Necessary and sufficient conditions for the finite-range well (1 − √r)²/r to bind

In the continuum in three dimensions, H = −∇² − g v(r) (ħ = 1, mass ½), with v(r) = (1 − √r)²/r for r < 1 and v = 0 beyond. For angular momenta ℓ = 0, 1, 4, 5, 6, 7 and 12, bound the coupling at which the first bound state appears.

Bounds and their coefficients are rounded outwards (lower bounds down, sufficient couplings up). The table of lower bounds and the errors come from the printed numbers.

With t = ln r and λ = ℓ + ½, a sector binds exactly when some w(t), which stands for √r times the radial function, has ∫(w′² + λ²w²) dt < g∫q w² dt, where q = r²v. Hölder's inequality and the sharp Sobolev inequality on the line then require g^p I(p) ≥ C(2λ)^(2p−1), with I(p) = ∫q^p dt and C = p^p Γ(p)²/((p − 1)^(p−1) Γ(2p)) (Glaser–Martin–Grosse–Thirring). p = 1 is Bargmann's condition.

I(1) = ∫₀¹ [1 − 2√r + r] dr = 1 − 4/3 + 1/2 = 1/6 ≈ 0.166667, so g ≥ 12λ
I(5/4) ≈ 0.0736311, so g ≥ 20.783λ^(6/5)
I(3/2) ≈ 0.0333333, so g ≥ 24.656λ^(4/3)
I(2) = ∫₀¹ [r − 4r^(3/2) + 6r² − 4r^(5/2) + r³] dr = 1/2 − 8/5 + 2 − 8/7 + 1/4 = 1/140 ≈ 0.00714286, so g ≥ 27.325λ^(3/2)
I(3) = ∫₀¹ [r² − 6r^(5/2) + 15r³ − 20r^(7/2) + 15r⁴ − 6r^(9/2) + r⁵] dr = 1/3 − 12/7 + 15/4 − 40/9 + 3 − 12/11 + 1/6 = 1/2772 ≈ 0.000360750, so g ≥ 27.125λ^(5/3)
I(4) = ∫₀¹ [r³ − 8r^(7/2) + 28r⁴ − 56r^(9/2) + 70r⁵ − 56r^(11/2) + 28r⁶ − 8r^(13/2) + r⁷] dr = 1/4 − 16/9 + 28/5 − 112/11 + 35/3 − 112/13 + 4 − 16/15 + 1/8 = 1/51480 ≈ 0.0000194250, so g ≥ 25.846λ^(7/4)
I(6) = ∫₀¹ [r⁵ − 12r^(11/2) + 66r⁶ − 220r^(13/2) + 495r⁷ − 792r^(15/2) + 924r⁸ − 792r^(17/2) + 495r⁹ − 220r^(19/2) + 66r¹⁰ − 12r^(21/2) + r¹¹] dr = 1/6 − 24/13 + 66/7 − 88/3 + 495/8 − 1584/17 + 308/3 − 1584/19 + 99/2 − 440/21 + 6 − 24/23 + 1/12 = 1/16224936 ≈ 6.16335×10⁻⁸, so g ≥ 23.739λ^(11/6)
p → ∞ is Hardy's bound. q peaks at r ≈ 0.250, where dq/dr = 1 − 3√r + 2r vanishes, and q ≤ 0.0625 gives g ≥ 16λ².

The resulting lower bounds on g are:
ℓ | p = 1 | 5/4 | 3/2 | 2 | 3 | 4 | 6 | ∞
0 | 6.00 | 9.04 | 9.78 | 9.66 | 8.54 | 7.68 | 6.66 | 4.00
1 | 18.0 | 33.8 | 42.3 | 50.1 | 53.31 | 52.5 | 49.9 | 36.0
4 | 54.0 | 126 | 183 | 260 | 332 | 359 | 374.1 | 324
5 | 66.0 | 160 | 239 | 352 | 464 | 510 | 540.4 | 484
6 | 78.0 | 196 | 299 | 452 | 614 | 683 | 734 | 676
7 | 90.0 | 233 | 361 | 561 | 779 | 878 | 954 | 900
12 | 150 | 430 | 715 | 1207 | 1826 | 2147 | 2434 | 2500

As v never rises, the s wave also needs √g ∫√v dr ≥ π/2 (Calogero–Cohn), and ∫√v dr ≈ 1.00000 gives g ≥ 2.4.

Any trial w gives a sufficient coupling, the left side's integral over the right's. Calogero's has a kink at r = R, and the Sobolev optimizers are smooth.
ℓ = 0: √min(r/R, R/r) with R = 0.19 gives 1/0.081493, or 12.3. √sech(ln(r/0.17)) gives (3π/8)/0.116136, or 10.145.
ℓ = 1: min(r/R, R/r)^(3/2) with R = 0.22 gives 3/0.037858, or 79.3. sech²(3 ln(r/0.19)/4) gives (24/5)/0.0886839, or 54.13.
ℓ = 4: min(r/R, R/r)^(9/2) with R = 0.24 gives 9/0.013716, or 657. sech⁵(9 ln(r/0.23)/10) gives (1536/77)/0.0528548, or 377.5.
ℓ = 5: min(r/R, R/r)^(11/2) with R = 0.24 gives 11/0.011266, or 977. sech⁸(11 ln(r/0.23)/16) gives (32768/1105)/0.0540825, or 548.32.
ℓ = 6: min(r/R, R/r)^(13/2) with R = 0.24 gives 13/0.0095540, or 1361. sech⁸(13 ln(r/0.23)/16) gives (32768/935)/0.0466179, or 751.78.
ℓ = 7: min(r/R, R/r)^(15/2) with R = 0.24 gives 15/0.0082917, or 1810. sech⁸(15 ln(r/0.24)/16) gives (98304/2431)/0.0408857, or 989.1.
ℓ = 12: min(r/R, R/r)^(25/2) with R = 0.24 gives 25/0.0049884, or 5012. sech⁸(25 ln(r/0.25)/16) gives (163840/2431)/0.0251133, or 2684.

A validated node count gives the true thresholds, and relative errors are measured from the middle of its interval. The table has them for the better upper bound and for the best finite p above. Its last columns share out the latter's loss, unless that is negligible, between the two inequalities, in the true state (uncertified).
ℓ | between | upper bound's error | p | its error | Hölder's share | Sobolev's
0 | 10.0548 and 10.0549 | 0.90% | 3/2 | 2.7% | 76% | 24%
1 | 53.921 and 53.922 | 0.39% | 3 | 1.1% | 77% | 23%
4 | 376.27 and 376.28 | 0.33% | 6 | 0.58% | 64% | 36%
5 | 547.621 and 547.622 | 0.13% | 6 | 1.3% | 58% | 42%
6 | 750.954 and 750.955 | 0.11% | 6 | 2.3% | 56% | 44%
7 | 986.28 and 986.29 | 0.29% | 6 | 3.3% | 54% | 46%
12 | 2642.8 and 2642.9 | 1.6% | 6 | 7.9% | 53% | 47%